Temple and Lehmann bounds for a sum of inverse powers in the d wave

In the continuum in three dimensions, H = −∇² + V(r) (ħ = 1, mass ½), with V(r) = −6/r + 2/r³. Bound the lowest level E with ℓ = 2, using N-term polynomials in r times r³ e^(−0.9r) or in r² times r³ e^(−0.1r²) as reduced radial functions. Errors are relative to the binding energy.

Bounds are rounded outwards (lower ones down, upper ones up), and Temple's parameter ρ is rounded down. Errors and the gap come from the printed numbers.

Temple's bound, E ≥ ⟨H⟩ − σ²/(ρ − ⟨H⟩) with σ² = ⟨H²⟩ − ⟨H⟩², follows from (H − E)(H − ρ) ≥ 0. It needs a ρ above ⟨H⟩ and no higher than the rest of this sector's spectrum. Interval arithmetic shows V ≥ −0.0244 − 5.8/r. That Coulomb potential, a constant plus −b/r with b = 5.8, adds −b²/(2n + 6)² to that constant for n nodes. It therefore has its second level at −0.0244 − (5.8/8)² ≈ −0.5500, so take ρ = −0.56. For reference, node counting gives −0.9002027 < E < −0.9002026. The tables give the N-term Ritz upper bound, that state's variance and Temple bound, and Lehmann's lower bound. Brackets give errors from the middle of the node count's interval.

For u = r³ e^(−0.9r), Hu/u = 2/r³ − 0.6/r − 0.81. ⟨1/r³⟩ = 0.0486 and ⟨1/r⟩ = 0.3, so ⟨H⟩ ≈ −0.892800. The square is 4/r⁶ − 2.4/r⁴ − 3.24/r³ + 0.36/r² + 0.972/r + 0.6561, so ⟨H²⟩ ≈ 0.1890 − 0.0700 − 0.1575 + 0.0389 + 0.2916 + 0.6561 ≈ 0.9481 and σ² ≈ 0.1510. Temple subtracts 0.1510/0.3328 ≈ 0.4537.
With u normalized and ru added, the matrices of 1, H and H² are S ≈ [[1, 3.88889], [3.88889, 17.284]], H ≈ [[−0.8928, −3.534], [−3.534, −14.7333]] and G ≈ [[0.948089, 3.15976], [3.15976, 13.0046]]. From the unrounded entries, Ritz's equation is λ² + 1.23943λ + 0.307691 ≈ 0. Lehmann's bound, the best Temple bound in the span, is the root below ρ of det(G − ρH − λ(H − ρS)), here λ² − 4.09792λ − 4.68181 ≈ 0.
N | Ritz | its σ² | its Temple bound | Lehmann
1 | −0.8928 (0.82%) | 0.151 | −1.347 (50%) | −1.347 (50%)
2 | −0.8960 (0.47%) | 0.0924 | −1.171 (30%) | −0.931 (3.4%)
3 | −0.8987 (0.17%) | 0.0497 | −1.046 (16%) | −0.931 (3.4%)
4 | −0.89963 (0.064%) | 0.0278 | −0.982 (9.1%) | −0.916 (1.8%)
6 | −0.90008 (0.014%) | 0.00904 | −0.927 (3.0%) | −0.9057 (0.61%)
8 | −0.900172 (0.0034%) | 0.00283 | −0.9085 (0.92%) | −0.9019 (0.19%)
At N = 8 (40 ms), the Ritz state's innermost 1% of probability carries 99% of σ², and its outermost 1% carries under 1%. The node count's ρ = −0.521 would take Lehmann's bound to −0.90098 (0.086%).

For u = r³ e^(−0.1r²), Hu/u = 2/r³ − 6/r + 1.4 − 0.04r². ⟨1/r³⟩ = 8√5/(375√π) ≈ 0.02691341, ⟨1/r⟩ = 16√5/(75√π) ≈ 0.2691341 and ⟨r²⟩ = 35/2 = 17.5, so ⟨H⟩ ≈ −0.860978. The square is 4/r⁶ − 24/r⁴ + 5.6/r³ + 36/r² − 16.96/r + 1.96 + 0.48r − 0.112r² + 0.0016r⁴, so ⟨H²⟩ ≈ 0.017067 − 0.256000 + 0.150715 + 2.880000 − 4.564515 + 1.960000 + 1.937766 − 1.960000 + 0.630000 ≈ 0.79503 and σ² ≈ 0.05375. Temple subtracts 0.05375/0.3010 ≈ 0.1786.
Adding r²u gives S ≈ [[1, 17.5], [17.5, 393.75]], H ≈ [[−0.860978, −14.9338], [−14.9338, −288.242]] and G ≈ [[0.795033, 13.5491], [13.5491, 251.477]]. From the unrounded entries, Ritz's equation is λ² + 1.19508λ + 0.287450 ≈ 0. Lehmann's is λ² + 0.829089λ − 0.214988 ≈ 0.
N | Ritz | its σ² | its Temple bound | Lehmann
1 | −0.860 (4.5%) | 0.05375 | −1.040 (16%) | −1.040 (16%)
2 | −0.861 (4.4%) | 0.0548 | −1.044 (16%) | −1.037 (15%)
3 | −0.8918 (0.93%) | 0.0287 | −0.979 (8.8%) | −0.954 (6.0%)
4 | −0.8931 (0.79%) | 0.0272 | −0.975 (8.3%) | −0.954 (6.0%)
6 | −0.8984 (0.20%) | 0.0185 | −0.954 (6.0%) | −0.935 (3.9%)
8 | −0.89964 (0.063%) | 0.0160 | −0.947 (5.2%) | −0.928 (3.1%)
At N = 8 (50 ms), the Ritz state's innermost 1% of probability carries 88% of σ², and its outermost 1% carries 1%.

With ρ = −0.56, the tables give at best −0.9019 ≤ E ≤ −0.900172, a gap of 0.19%.